Stretching zero-point energy of BrSN

Consider the 2 bonds of BrSN, leaving out all other motion: 1 is S–Br (2.378 Å, a = 1.22 Å⁻¹); 2 is N–S (1.451 Å, a = 2.12 Å⁻¹). With Δrᵢ a bond's extension and aᵢ its Morse parameter, let xᵢ = aᵢΔrᵢ ∈ ℝ, pᵢ = −i∂/∂xᵢ and yᵢ = 1 − exp(−xᵢ). Wilson's kinetic matrix and B3LYP/def2-TZVPP force constants, rounded and without couplings under 0.4%, give symmetric matrices g and f. In cm⁻¹, H = p·gp + y·fy, with

p·gp = 1.1p₁² + 7.78p₂² − 1.3p₁p₂,
y·fy = 20700y₁² + 61000y₂² + 5000y₁y₂.

Bound its lowest eigenvalue E. All claims are about this model, not about experiment.

Bounds, including any figure marked "at least" or "at most", are rounded outwards (lower ones down, upper ones up); within lower bounds, ε and d·η/2 are rounded up, and the bonds' energies down, while the full N is shrunk slightly. The percentages below come from the printed numbers.

Uncoupled, each bond would be a Morse oscillator with energy √(gᵢᵢfᵢᵢ) − gᵢᵢ/4, in all 150.622 + 686.953 = 837.575. Since |2gᵢⱼpᵢpⱼ| ≤ ε(gᵢᵢpᵢ² + gⱼⱼpⱼ²) for ε = |gᵢⱼ|/√(gᵢᵢgⱼⱼ), and likewise for f, paying for the cross terms leaves the shares (0.777, 0.777) of the gᵢᵢ and (0.929, 0.929) of the fᵢᵢ. So E ≥ 127.98 + 583.78 = 711.76, and with one quantum in bond 1 the next level is at least 966.46.

Completing a square with any vector field F(x) gives p·gp ≥ div F − F·g⁻¹F. Take F = N(y − η) for a matrix N with diagonal d, so that div F = Σdᵢ(1 − yᵢ), and put η = f⁻¹d/2. What remains is a quadratic form, and

E ≥ tr N − d·η/2 whenever f − Nᵀg⁻¹N ⪰ 0.

For N = diag(125, 655.8) that matrix has the pivots 5760, 1.69, and E ≥ 780.8 − 1.88. The choice N = √(gf) makes the matrix vanish. Its trace is half the sum of the harmonic frequencies 294.2, 1374.7, which before their rounding is at least 834.4497. It has d = (146.50, 687.95) and η = (0.00287, 0.00552), whose unrounded values give d·η/2 ≤ 2.1096. A rounded version that passes the test exactly is N = [146.5, −44.22; 7.18, 687.94], which gives 832.330.

From above, take the product of exp(−bᵢ(1 − mᵢ)xᵢ + bᵢyᵢ), with b = (137.2, 88.55) and means ⟨y⟩ = m = (0.00298, 0.00552). Its energy is 417.79 (kinetic) + 417.75 (variances) + 2.12 (m·fm). Ritz's method multiplies it by polynomials in y. Each distance below is to the best opposite bound, 832.34503 or 832.34550, relative to the anharmonic correction 2.1096.

method | bound | distance | time
N diagonal | ≥ 778.92 | 2530% | 20 ms
N full (4 entries) | ≥ 832.3401 | 0.26% | 2 ms
degree 0 (1 function) | ≤ 837.7 | 254% | 10 ms
degree 2 (6 functions) | ≤ 832.405 | 2.8% | 20 ms
degree 4 (15 functions) | ≤ 832.3464 | 0.065% | 10 ms
degree 6 (28 functions) | ≤ 832.34550 | 0.022% | 20 ms

Temple's inequality, with the variance 0.06233 at degree 6 and the next level's bound 966.46, gives E ≥ 832.34503. That beats the full N. So 832.34503 ≤ E ≤ 832.34550 for BrSN, and the uncoupled value is too high by at least 5.2.

Relative to the diagonal, bonds 1 and 2 are coupled by −0.222 in g and 0.070 in f, and their y's have correlation −0.113 in the Ritz state. Ignoring it costs at most 54 from below (N diagonal) and at most 5.4 from above (a product).

Gaps and ratios use the printed bounds unless stated. Intermediate decimals and uncertified values are each rounded from full precision. The final lower bound is from Temple's inequality. The rounded N that is printed proves less.